Sharing the field among bonds: the XYZ model in a field on the complete bipartite graph of 2 + 3 sites

Each site has a spin ½ with Pauli matrices X, Y, Z, and a string is a product of these. Enclose the lowest eigenvalue E₀ of
  (a) H = −7X₁X₃ − 2Y₁Y₃ + 2Z₁Z₃ − 7X₁X₄ − 2Y₁Y₄ + 2Z₁Z₄ − 7X₁X₅ − 2Y₁Y₅ + 2Z₁Z₅ − 7X₂X₃ − 2Y₂Y₃ + 2Z₂Z₃ − 7X₂X₄ − 2Y₂Y₄ + 2Z₂Z₄ − 7X₂X₅ − 2Y₂Y₅ + 2Z₂Z₅ − 18Z₁ − 18Z₂ − 12Z₃ − 12Z₄ − 12Z₅
  (b) H = −8X₁X₃ − 3Y₁Y₃ + Z₁Z₃ − 8X₁X₄ − 3Y₁Y₄ + Z₁Z₄ − 8X₁X₅ − 3Y₁Y₅ + Z₁Z₅ − 8X₂X₃ − 3Y₂Y₃ + Z₂Z₃ − 8X₂X₄ − 3Y₂Y₄ + Z₂Z₄ − 8X₂X₅ − 3Y₂Y₅ + Z₂Z₅ − 18Z₁ − 18Z₂ − 12Z₃ − 12Z₄ − 12Z₅
  (c) H = −9X₁X₃ − Y₁Y₃ − 9X₁X₄ − Y₁Y₄ − 9X₁X₅ − Y₁Y₅ − 9X₂X₃ − Y₂Y₃ − 9X₂X₄ − Y₂Y₄ − 9X₂X₅ − Y₂Y₅ − 9Z₁ − 9Z₂ − 6Z₃ − 6Z₄ − 6Z₅
  (d) H = −5X₁X₃ − 2Y₁Y₃ − Z₁Z₃ − 2X₁X₄ + Y₁Y₄ + 2Z₁Z₄ − 6X₁X₅ + 2Z₁Z₅ − 5X₂X₃ − 2Y₂Y₃ − Z₂Z₃ − 2X₂X₄ + Y₂Y₄ + 2Z₂Z₄ − 6X₂X₅ + 2Z₂Z₅ − 8Z₁ − 8Z₂ − 4Z₃ − 4Z₄ − 8Z₅

(a) Giving each term its own lowest eigenvalue, E₀ ≥ −138. On one bond, ZZ = q = ±1 is conserved, so YY = −qXX and the second Z is q times the first. That leaves two anticommuting strings, so xXX + yYY + zZZ with fields −b and −b′ has the lowest level qz − √((x − qy)² + (b + qb′)²), listed below for q = 1 and then −1. Each site's field may be divided among its bonds so as to raise the total. Split H into the left sides of
  −7X₁X₃ − 2Y₁Y₃ + 2Z₁Z₃ − 6Z₁ − 6Z₃ ≥ min(2 − √(5² + 12²), −2 − √(9² + 0²)) = −11
  −7X₁X₄ − 2Y₁Y₄ + 2Z₁Z₄ − 6Z₁ − 6Z₄ ≥ −11
  −7X₁X₅ − 2Y₁Y₅ + 2Z₁Z₅ − 6Z₁ − 6Z₅ ≥ −11
  −7X₂X₃ − 2Y₂Y₃ + 2Z₂Z₃ − 6Z₂ − 6Z₃ ≥ −11
  −7X₂X₄ − 2Y₂Y₄ + 2Z₂Z₄ − 6Z₂ − 6Z₄ ≥ −11
  −7X₂X₅ − 2Y₂Y₅ + 2Z₂Z₅ − 6Z₂ − 6Z₅ ≥ −11
So E₀ ≥ −66.

Both values of q tie on every bond, as these fields are tuned to make a product state exact. With ⟨Z⟩ = 2/3 and ⟨X⟩ = √5/3 on every site, ⟨H⟩ = −42·(5/9) + 12·(4/9) − 72·(2/3) = −66. The bounds meet, so E₀ = −66.

(b) Term by term, E₀ ≥ −144. Split H into the left sides of
  −8X₁X₃ − 3Y₁Y₃ + Z₁Z₃ − 6Z₁ − 6Z₃ ≥ min(1 − √(5² + 12²), −1 − √(11² + 0²)) = −12
  −8X₁X₄ − 3Y₁Y₄ + Z₁Z₄ − 6Z₁ − 6Z₄ ≥ −12
  −8X₁X₅ − 3Y₁Y₅ + Z₁Z₅ − 6Z₁ − 6Z₅ ≥ −12
  −8X₂X₃ − 3Y₂Y₃ + Z₂Z₃ − 6Z₂ − 6Z₃ ≥ −12
  −8X₂X₄ − 3Y₂Y₄ + Z₂Z₄ − 6Z₂ − 6Z₄ ≥ −12
  −8X₂X₅ − 3Y₂Y₅ + Z₂Z₅ − 6Z₂ − 6Z₅ ≥ −12
So E₀ ≥ −72.

With ⟨Z⟩ = 2/3 and ⟨X⟩ = √5/3 on every site, ⟨H⟩ = −48·(5/9) + 6·(4/9) − 72·(2/3) = −72. The bounds meet, so E₀ = −72.

(c) Term by term, E₀ ≥ −96. Split H into the left sides of
  −9X₁X₃ − Y₁Y₃ − 3Z₁ − 3Z₃ ≥ min(−√(8² + 6²), −√(10² + 0²)) = −10
  −9X₁X₄ − Y₁Y₄ − 3Z₁ − 3Z₄ ≥ −10
  −9X₁X₅ − Y₁Y₅ − 3Z₁ − 3Z₅ ≥ −10
  −9X₂X₃ − Y₂Y₃ − 3Z₂ − 3Z₃ ≥ −10
  −9X₂X₄ − Y₂Y₄ − 3Z₂ − 3Z₄ ≥ −10
  −9X₂X₅ − Y₂Y₅ − 3Z₂ − 3Z₅ ≥ −10
So E₀ ≥ −60.

With ⟨Z⟩ = 1/3 and ⟨X⟩ = 2√2/3 on every site, ⟨H⟩ = −54·(8/9) − 36·(1/3) = −60. The bounds meet, so E₀ = −60.

(d) Term by term, E₀ ≥ −74. Split H into the left sides of
  −5X₁X₃ − 2Y₁Y₃ − Z₁Z₃ − 2Z₁ − 2Z₃ ≥ min(−1 − √(3² + 4²), 1 − √(7² + 0²)) = −6
  −2X₁X₄ + Y₁Y₄ + 2Z₁Z₄ − 2Z₁ − 2Z₄ ≥ min(2 − √(3² + 4²), −2 − √(1² + 0²)) = −3
  −6X₁X₅ + 2Z₁Z₅ − 4Z₁ − 4Z₅ ≥ min(2 − √(6² + 8²), −2 − √(6² + 0²)) = −8
  −5X₂X₃ − 2Y₂Y₃ − Z₂Z₃ − 2Z₂ − 2Z₃ ≥ −6
  −2X₂X₄ + Y₂Y₄ + 2Z₂Z₄ − 2Z₂ − 2Z₄ ≥ −3
  −6X₂X₅ + 2Z₂Z₅ − 4Z₂ − 4Z₅ ≥ −8
So E₀ ≥ −34.

With ⟨Z⟩ = 1/2 and ⟨X⟩ = √3/2 on every site, ⟨H⟩ = −26·(3/4) + 6·(1/4) − 32·(1/2) = −34. The bounds meet, so E₀ = −34.